Rydberg blockade on a line of 25, at detuning Δ = 1

25 atoms are numbered along a line, and neighbours are blockaded. No such pair may be doubly excited. In units of half the Rabi frequency, H = −Σ σˣᵢ − Δk on the allowed configurations, where k counts excited atoms and Δ = 1. Bound the lowest energy E₀.

Bounds, including those on Hψ/ψ, ⟨k⟩ and the cliques' levels, are rounded outwards (lower ones down, upper ones up). Widths come from the printed bounds.

Keeping the blockade only inside the cliques {1,2}, {3,4}, {5,6}, {7,8}, {9,10}, {11,12}, {13}, {14,15}, {16,17}, {18,19}, {20,21}, {22,23}, {24,25} enlarges the space, which can only lower the energy. Each clique is then a superatom whose drive grows as √size, with lowest level −(1 + √(1 + 4×2))/2 = −2 and −(1 + √(1 + 4×1))/2 > −1.619, so E₀ ≥ −12×2 − 1.619 = −25.619.

Off-diagonal elements are ≤ 0, so E₀ ≥ min Hψ/ψ for any ψ > 0 (Barta). The N(k) configurations with k excitations leave at most F(k) atoms free to be excited. Take ψ = 1.02ᵏ. Then Hψ/ψ (last column) is lowest for an excited set that leaves the most free:
k | N | F | −k/1.02 − k − 1.02F ≥
0 | 1 | 25 | −25.5
1 | 25 | 23 | −25.45
2 | 276 | 21 | −25.39
3 | 1771 | 19 | −25.33
4 | 7315 | 17 | −25.27
5 | 20,349 | 15 | −25.21
6 | 38,760 | 13 | −25.15
7 | 50,388 | 11 | −25.09
8 | 43,758 | 9 | −25.03
9 | 24,310 | 7 | −24.97
10 | 8008 | 5 | −24.91
11 | 1365 | 3 | −24.85
12 | 91 | 1 | −24.79
13 | 1 | 0 | −25.75
So this ψ gives E₀ ≥ −25.75. From above, ψ = 1ᵏ weights the rows by N×1ᵏ ≈ 1, 25, 276, 1771, 7315, 20,349, 38,760, 50,388, 43,758, 24,310, 8008, 1365, 91, 1. The unrounded weights give ⟨k⟩ ≥ 7.062, so E₀ ≤ −(1 + 2/1)⟨k⟩ ≤ −21.18.

Now let ψ be any function of k. Barta gives E₀ ≥ −25.01 if every ratio r(k) = ψ(k+1)/ψ(k) has F(k)r(k) ≤ 25.01 − k − k/r(k−1). Rounding each down:
  r(0) = 25.01/25 → 1
  r(1) = (25.01 − 1 − 1/1)/23 → 1
  r(2) = (25.01 − 2 − 2/1)/21 → 1
  r(3) = (25.01 − 3 − 3/1)/19 → 1
  r(4) = (25.01 − 4 − 4/1)/17 → 1
  r(5) = (25.01 − 5 − 5/1)/15 → 1
  r(6) = (25.01 − 6 − 6/1)/13 → 1
  r(7) = (25.01 − 7 − 7/1)/11 → 1
  r(8) = (25.01 − 8 − 8/1)/9 → 1.001
  r(9) = (25.01 − 9 − 9/1.001)/7 → 1.002
  r(10) = (25.01 − 10 − 10/1.002)/5 → 1.005
  r(11) = (25.01 − 11 − 11/1.005)/3 → 1.021
  r(12) = (25.01 − 12 − 12/1.021)/1 → 1.256
and finally 25.01 − 13 − 13/1.256 ≈ 1.7 ≥ 0. This is a tridiagonal eigenproblem with squared off-diagonals (k+1)F(k) = 25, 46, 63, 76, 85, 90, 91, 88, 81, 70, 55, 36, 13. Rayleigh's upper bound replaces F(k) by its mean (k+1)N(k+1)/N(k), giving 25, 2²×276/25 ≈ 44.2, 3²×1771/276 ≈ 57.8, 4²×7315/1771 ≈ 66.1, 5²×20349/7315 ≈ 69.5, 6²×38760/20349 ≈ 68.6, 7²×50388/38760 ≈ 63.7, 8²×43758/50388 ≈ 55.6, 9²×24310/43758 ≈ 45.0, 10²×8008/24310 ≈ 32.9, 11²×1365/8008 ≈ 20.6, 12²×91/1365 ≈ 9.60, 13²×1/91 ≈ 1.86.

Or each excited atom brings its own factor:
atoms | neighbours | factor | true occupation ≈
1, 25 | 1: {2} | 1.08 | 0.64
2, 24 | 2: {1,3} | 0.92 | 0.05
3, 23 | 3: {2,4} | 1.08 | 0.55
4, 22 | 4: {3,5} | 0.92 | 0.09
5, 21 | 5: {4,6} | 1.08 | 0.49
6, 20 | 6: {5,7} | 0.92 | 0.13
7, 19 | 7: {6,8} | 1.08 | 0.46
8, 18 | 8: {7,9} | 0.92 | 0.15
9, 17 | 9: {8,10} | 1.08 | 0.44
10, 16 | 10: {9,11} | 0.92 | 0.17
11, 15 | 11: {10,12} | 1.08 | 0.42
12, 14 | 12: {11,13} | 0.92 | 0.17
13 | 13: {12,14} | 1.08 | 0.42
Of the 196,418 configurations, none is worse than the first of these three:
  none excited, all free: −13×1.08 − 12×0.92 ≥ −25.080
  {2,4,6,8,10,12,14,16,18,20,22,24} excited, none free: −12 − 12/0.92 ≥ −25.044
  {1,3,5,7,9,11,13,15,17,19,21,23,25} excited, none free: −13 − 13/1.08 ≥ −25.038
So E₀ ≥ −25.080, against −25.75 with one factor.

Barta's and Rayleigh's bounds, each optimized separately, with parameters counted after symmetry and widths relative to the 8.7734 that driving provably gains below −13:
  ψ(k), from the two tridiagonal eigenvalues (13 parameters): [−25.0016, −21.2114], 43%
  a factor per excited atom (13 parameters, 1 s): [−25.0532, −21.6272], 39%
  × a function of k (25 parameters, 2 s): [−24.5181, −21.6351], 33%
  × a factor per free atom (37 parameters, 6 s): [−22.2860, −21.7365], 6.3%
  eigenvector (all 196,418 configurations, 3 s): [−21.7735, −21.7734]

Elsewhere ψ(k) gives [−5.62, −5.40] at Δ = −4, [−17.68, −15.25] at Δ = 0, [−34.18, −29.40] at Δ = 2 and [−260.66, −260.09] at Δ = 20. For large Δ the ends approach −13Δ − 13/Δ and −13Δ − 1.86/Δ.